Density-matrix conditions for a nine-site piece of the triangular lattice in the Hubbard model

The sites, with one orbital each, lie on a triangular grid:

 1   2   3
   4   5   6   7
 8           9

The 13 nearest-neighbour bonds are 1–2–3, 4–5–6–7, 1–4, 2–4, 2–5, 3–5, 3–6, 4–8, 6–9 and 7–9. The Hamiltonian is H = −t Σ hᵢⱼ + Σ εᵢnᵢ + U Σ nᵢ↑nᵢ↓, where hᵢⱼ = Σσ (c†ᵢσ cⱼσ + h.c.) hops along a bond. Here t = 1 and U = 12, so energies are in units of t. The site energy εᵢ is 2 on sites 7 and 9, and 0 elsewhere.

We bound E₀, the lowest energy of this finite lattice model with nine electrons and any spin, by minimizing ⟨H⟩ under conditions that every two-electron density matrix obeys. The dual solutions are verified in interval arithmetic.

Bounds are rounded outwards (lower ones down, upper ones up). Gaps, gains and their percentages come from the printed numbers.

The one-electron levels are −3.277, −1.621, −0.427, 0, 0.725, 1.395, 1.845, 2.361 and 3, so nine free electrons leave an open shell, with one in the orbital at 0.725. The best determinant found gives E₀ ≤ 2.338 and a Lanczos vector of spin 1/2 over 15,876 determinants gives E₀ ≤ 1.750, a correlation energy of 0.588.

Averaged over spin rotations and the symmetry (7↔9), the one- and two-electron density matrices have 1218 distinct entries, which fix ⟨H⟩ and are tied by ⟨Σnᵢ⟩ = 9 and ⟨c†c(Σnᵢ − 9)⟩ = 0. Condition D asks for ⟨A†A⟩ ≥ 0 for every combination A of products cc, which gives blocks of 45 singlet and 36 triplet pairs. Alone, it lets all 36 electron pairs take the ground state of two electrons with the one-body terms divided by 8. That energy is at least −0.6770 for a singlet and −0.6123 for a triplet, so E₀ ≥ 36×(−0.6770) = −24.3720. This puts 7.50 electrons in one orbital.

Q does the same for c†c†, and G for c†c less a constant, with 81 charge and 81 spin operators. T1 and T2 ask for ⟨A†A + AA†⟩ ≥ 0 with A made of ccc or of c†cc, in which three-electron terms cancel. Here their terms lie on at most two sites or on one of the 20 connected triples. Symmetry splits the blocks further.

conditions | largest block | seconds | E₀ ≥ | gap/correlation energy
DQ | 37 | 1 | −1.609 | 571%
DG | 65 | 1.7 | 0.827 | 157%
DQG | 65 | 2.0 | 0.959 | 135%
DQG + T1 | 92 | 2.5 | 1.449 | 51%
DQG + T2 terms within a bond | 77 | 2.3 | 1.169 | 99%
DQG + T2 terms on any two sites | 179 | 3.4 | 1.513 | 40%
DQG + T1 + T2 | 284 | 10 | 1.626 | 21%
DQG at Sᶻ = ½, without the spin average | 129 | 24 | 1.032 | 122%

The optima found violate the missing conditions by these lowest eigenvalues, for A with a unit vector of coefficients over distinct products of spin orbitals.

optimum | Q (singlet, triplet) | G (charge, spin) | T1 (spin ½, 3/2) | T2 (spin ½, 3/2)
D | −3.2, −3.2 | −8.1, −26 | −3.1, −3.0 | −22, −22
DQ | imposed | −0.93, −1.1 | −0.23, −0.16 | −1.1, −1.1
DG | −0.098, −0.025 | imposed | −0.13, −0.061 | −0.19, −0.12
DQG | imposed | imposed | −0.14, −0.067 | −0.20, −0.12
DQG + T1 | imposed | imposed | imposed | −0.15, −0.10

A most violated T2 operator at the DQG optimum has 1%, 70% and 29% of its weight on one, two and three sites. Of the 0.667 that T1 and T2 gain together, T1 alone brings 73% and T2 within bonds 31%. Taking one block out of DQG lowers its unrounded bound by 0.378 for G's spin block, 0.198 for D's singlets, 0.130 for Q's singlets and 0.104 for G's charge block, and by under 0.001 for D's triplets or Q's triplets. Some of the uncertified optimal moments compare with the symmetry-averaged trial state's as follows.

moment | DQ | DQG | all five | trial state
⟨n₁⟩ | 1.006 | 1.005 | 0.998 | 0.996
⟨n₂⟩ | 1.005 | 1.006 | 0.999 | 0.998
⟨n₃⟩ | 1.003 | 1.008 | 1.005 | 1.006
⟨n₄⟩ | 1.010 | 1.009 | 1.004 | 1.004
⟨n₅⟩ | 1.003 | 1.007 | 1.004 | 1.004
⟨n₁↑n₁↓⟩ | 0.024 | 0.021 | 0.016 | 0.013
⟨n₂↑n₂↓⟩ | 0.030 | 0.031 | 0.026 | 0.024
⟨n₃↑n₃↓⟩ | 0.025 | 0.030 | 0.024 | 0.021
⟨n₄↑n₄↓⟩ | 0.033 | 0.036 | 0.030 | 0.027
⟨n₅↑n₅↓⟩ | 0.026 | 0.032 | 0.028 | 0.024
⟨h₁₂⟩ | 0.983 | 0.478 | 0.458 | 0.398
⟨h₁₄⟩ | 0.463 | 0.413 | 0.335 | 0.349
⟨h₂₃⟩ | 0.575 | 0.488 | 0.442 | 0.410
⟨h₂₄⟩ | 0.346 | 0.309 | 0.157 | 0.098
⟨h₂₅⟩ | 0.291 | 0.313 | 0.301 | 0.353
⟨S₁·S₂⟩ | −1.455 | −0.370 | −0.418 | −0.373
⟨S₁·S₄⟩ | −0.366 | −0.246 | −0.233 | −0.299
⟨S₂·S₃⟩ | −0.499 | −0.304 | −0.395 | −0.411
⟨S₂·S₄⟩ | −0.170 | −0.040 | 0.039 | 0.093
natural occupation 4 | 1.564 | 1.182 | 1.157 | 1.121
natural occupation 5 | 0.617 | 0.887 | 0.948 | 0.993
natural occupation 6 | 0.567 | 0.764 | 0.789 | 0.847

As the electron number N varies, the first three rungs give these lower bounds.

N | best determinant | trial spin | E₀ ≤ | DQ | DG | DQG | last gap/correlation energy
5 | −5.223 | 1/2 | −6.896 | −8.719 | −7.447 | −7.371 | 28%
6 | −4.134 | 1 | −5.837 | −8.449 | −6.882 | −6.714 | 51%
7 | −2.491 | 1/2 | −4.347 | −7.669 | −5.623 | −5.467 | 60%
8 | −0.776 | 0 | −1.877 | −5.836 | −3.384 | −3.207 | 121%
9 | 2.338 | 1/2 | 1.750 | −1.609 | 0.827 | 0.959 | 135%
10 | 12.244 | 0 | 11.548 | 8.135 | 7.787 | 10.222 | 191%
11 | 22.973 | 1/2 | 22.458 | 20.007 | 16.417 | 21.493 | 187%